Delsarte–Yudin bounds for 33 pure states on ℂP² with the dome-shaped repulsion max(0, 1 − (r/0.8)²)²

N = 33 pure states of a system with 3 levels act as classical particles. Unit vectors x and y have the distance r = √(1 − |⟨x,y⟩|²). The energy E sums max(0, 1 − (r/0.8)²)² over all 528 pairs, and E₀ is its minimum. Particles may coincide.

Bounds are rounded outwards (lower ones down, upper ones up). Gaps and the slack on the trial come from the printed bounds.

Write max(0, 1 − (r/0.8)²)² as f(t), with t = |⟨x,y⟩|². The zonal polynomials of ℂP² are P₁ = (3t − 1)/2, P₂ = (10t² − 8t + 1)/3, P₃ = (35t³ − 45t² + 15t − 1)/4, P₄ = (126t⁴ − 224t³ + 126t² − 24t + 1)/5, P₅ = (462t⁵ − 1050t⁴ + 840t³ − 280t² + 35t − 1)/6, … By the addition theorem, each structure factor S_k = 1 + (2/33) Σ_pairs P_k(t) is a sum of squares. For h = Σ c_k P_k,
E = 544.5 c₀ − 16.5 h(1) + Σ_pairs (f − h) + 16.5 Σ_(k≥1) c_k S_k,
so E₀ ≥ 544.5 c₀ − 16.5 h(1) if h ≤ f and c₁, c₂, … ≥ 0. Numerically f = 0.0683 + 0.336 P₁ + 0.459 P₂ + 0.204 P₃ − 0.0605 P₄ − 0.0400 P₅ + 0.0444 P₆ + … The negative P₄ term rules out h = f.

Linear programs find h, and interval arithmetic proves h ≤ f. The dual optimum (uncertified) gives a particle w partners at each contact point t, and its first negative S_k shows the least degree worth trying next. Up to degree 1 nothing beats h = 0 noticeably.
degree | t (w) with w ≥ 0.01 | f(t) | lower bound | next S_k ≤ −0.002 (k ≤ 20) | seconds
2 | 0 (9.8), 0.45 (22.2) | 0, 0.02 | 7.25 | S₃ = −2.4 | 0.04
3 | 0.036 (10.3), 0.425 (21), 1 (0.68) | 0, 0.01, 1 | 14.85 | – | 0.04

The best of 300 descents puts the particles on 23 sites, to within r = 0.02: 10 sites holding 2 and 13 sites holding 1. Between sites t runs from 5×10⁻⁵ to 0.728. Its S_k start 0.0037, 0.038, 0.16, 3.8, 1.0, 1.1. Its verified energy gives 14.85 ≤ E₀ ≤ 16.94. Relative to the upper bound, the gap is 57% at degree 2 and 12% at 3.

A short certificate is exactly
h = 0.0575 + 0.307 P₁ + 0.435 P₂ + 0.2 P₃,
with h ≤ f proved on 10 subintervals. It has h(1) = 0.9995 against f(1) = 1, so E₀ ≥ 14.81. Its slack on the trial is 2.13. From unrounded values, the S_k supply 38.5% of that, including S₂ (12.9%) and S₃ (24.7%). The table shares out the rest, assigning the trial's pairs to the nearest local minimum of f − h.
t | P₁, P₂, P₃ | f | h | pairs | share of slack
0.036 | −0.446, 0.242, −0.129 | 0 | −0.0001 | 181 | 15.2%
0.426 | 0.139, −0.198, −0.018 | 0.0106 | 0.0106 | 336 | 44.0%
1 | 1, 1, 1 | 1.0000 | 0.9995 | 11 | 2.3%

The same h gives E₀ ≥ 0.02875N² − 0.49975N for every N.
N | lower | trial's sites × occupancy | upper
31 | 12.13 | 7×2 + 17×1 | 14.26
32 | 13.44 | 9×2 + 14×1 | 15.61
33 | 14.81 | 10×2 + 13×1 | 16.94
34 | 16.24 | 11×2 + 12×1 | 18.42
35 | 17.72 | 12×2 + 11×1 | 19.99

Must particles come close? If all pairs have r ≥ r₀, h ≤ f is only needed there, and degree 20 gives E ≥ 15.62 for r₀ = 0.3, E ≥ 16.25 for r₀ = 0.4 and E ≥ 16.92 for r₀ = 0.5. The upper bound isn't exceeded, so this decides nothing.